Bound states of a waveguide dead end with one lead

· · A · · · · ·
· · B · · · · ·
· · C · · · D ·
← E F G H I J K
· L · · · M · ·

The lettered columns are 3, 2, 3, 3, 3, 3 and 2 wide, and the rows, from the top, 2, 3, 2, 3 and 2 high. The arrow continues its row or column to infinity. With hard walls, bound the eigenvalues λₙ of −∇² below the continuum.

Bounds are rounded outwards (lower ones down, upper ones up). Gaps and binding energies come from the printed numbers.

The lead is 3 wide, so the continuum's edge is π²/9 = 1.096623. Hersch's method gives each shared border its own number p, and adds p∫ψ² over that border to the energy on one side and −p∫ψ² on the other, which changes nothing in total. Each piece then separates into intervals with these Robin coefficients at their ends (∞ at walls), and λ₁ is at least the lowest piece's level. The table gives each interval's two coefficients and its ground state, with rounded constants and coordinates measured within the piece, and adds up the exact levels, each rounded down.

piece | x ends: ground state | y ends: ground state | level ≥
A | (∞, ∞): sin(πx/2) | (−1.3, ∞): sinh(1.28(2−y)) | 2.467 − 1.651 = 0.816
B | (∞, ∞): sin(πx/2) | (−1.3, 1.3): exp(−1.3y) | 2.467 − 1.690 = 0.777
C | (∞, ∞): sin(πx/2) | (−1.3, 1.3): exp(−1.3y) | 2.467 − 1.690 = 0.777
D | (∞, ∞): sin(πx/3) | (−0.7, ∞): sinh(0.570(2−y)) | 1.096 − 0.326 = 0.770
E | (0.61, 0): cos(0.350(3−x)) | (0.7, ∞): sin(0.770(3−y)) | 0.122 + 0.592 = 0.714
F | (0, 0): 1 | (∞, 1.3): sin(0.854y) | 0.728
G | (0, −0.5): cosh(0.541x) | (∞, ∞): sin(πy/3) | −0.293 + 1.096 = 0.803
H | (0.5, −0.6): cosh(0.603x + 1.2) | (∞, ∞): sin(πy/3) | −0.364 + 1.096 = 0.732
I | (0.6, 0): cos(0.348(3−x)) | (0.7, ∞): sin(0.770(3−y)) | 0.121 + 0.592 = 0.713
J | (0, 0.7): cos(0.364x) | (∞, 0.7): sin(0.770y) | 0.132 + 0.592 = 0.724
K | (−0.7, ∞): sinh(0.570(2−x)) | (∞, ∞): sin(πy/3) | −0.326 + 1.096 = 0.770
L | (∞, ∞): sin(πx/3) | (∞, −0.7): sinh(0.570y) | 1.096 − 0.326 = 0.770
M | (∞, ∞): sin(πx/3) | (∞, −0.7): sinh(0.570y) | 1.096 − 0.326 = 0.770

The lead at E, with p = −0.61, has π²/9 − 0.61² ≥ 0.724. So λ₁ ≥ 0.713.

Cutting off a lead 1.5 widths down with a Robin wall of coefficient κ leaves a tail that costs at least its threshold minus κ². So λₙ is at least the smaller of that and the cut region's n-th level, which finite elements bound by Lehmann–Goerisch. The same functions, with tails that decay at the rate κ, give upper bounds. Binding is the edge minus the upper bound.

n | κ | lower | upper | binding/edge | gap/binding
1 | 0.5117 | 0.834646 | 0.834668 | 23.9% | 0.0084%
2 | 0.4665 | 0.878846 | 0.878875 | 19.9% | 0.013%
3 | 0.1191 | 1.08239 | 1.08243 | 1.29% | 0.28%

Neumann cuts at the arrows' tails leave level 4 at or above 1.176, so exactly three levels lie below the edge. The maps give the trial probabilities in percent (uncertified), with the sign of ψ, or ± where both signs matter.

n = 1, with under 1% in the lead:
 · <1  ·  ·  ·  ·  ·
 · <1  ·  ·  ·  ·  ·
 · <1  ·  ·  ·  5  ·
<1 <1 <1  5 44 39  2
<1  ·  ·  ·  5  ·  ·

n = 2, with 10% in the lead:
  ·  <1   ·   ·   ·   ·   ·
  ·  <1   ·   ·   ·   ·   ·
  ·  +1   ·   ·   ·  <1   ·
+58 +19  +4  <1  <1  <1  <1
 +8   ·   ·   ·  <1   ·   ·

n = 3, with 3% in the lead:
  ·  <1   ·   ·   ·   ·   ·
  ·  <1   ·   ·   ·   ·   ·
  ·  <1   ·   ·   ·  +6   ·
 +1  −1  −7 −20 −21 +32  +5
 <1   ·   ·   ·  −4   ·   ·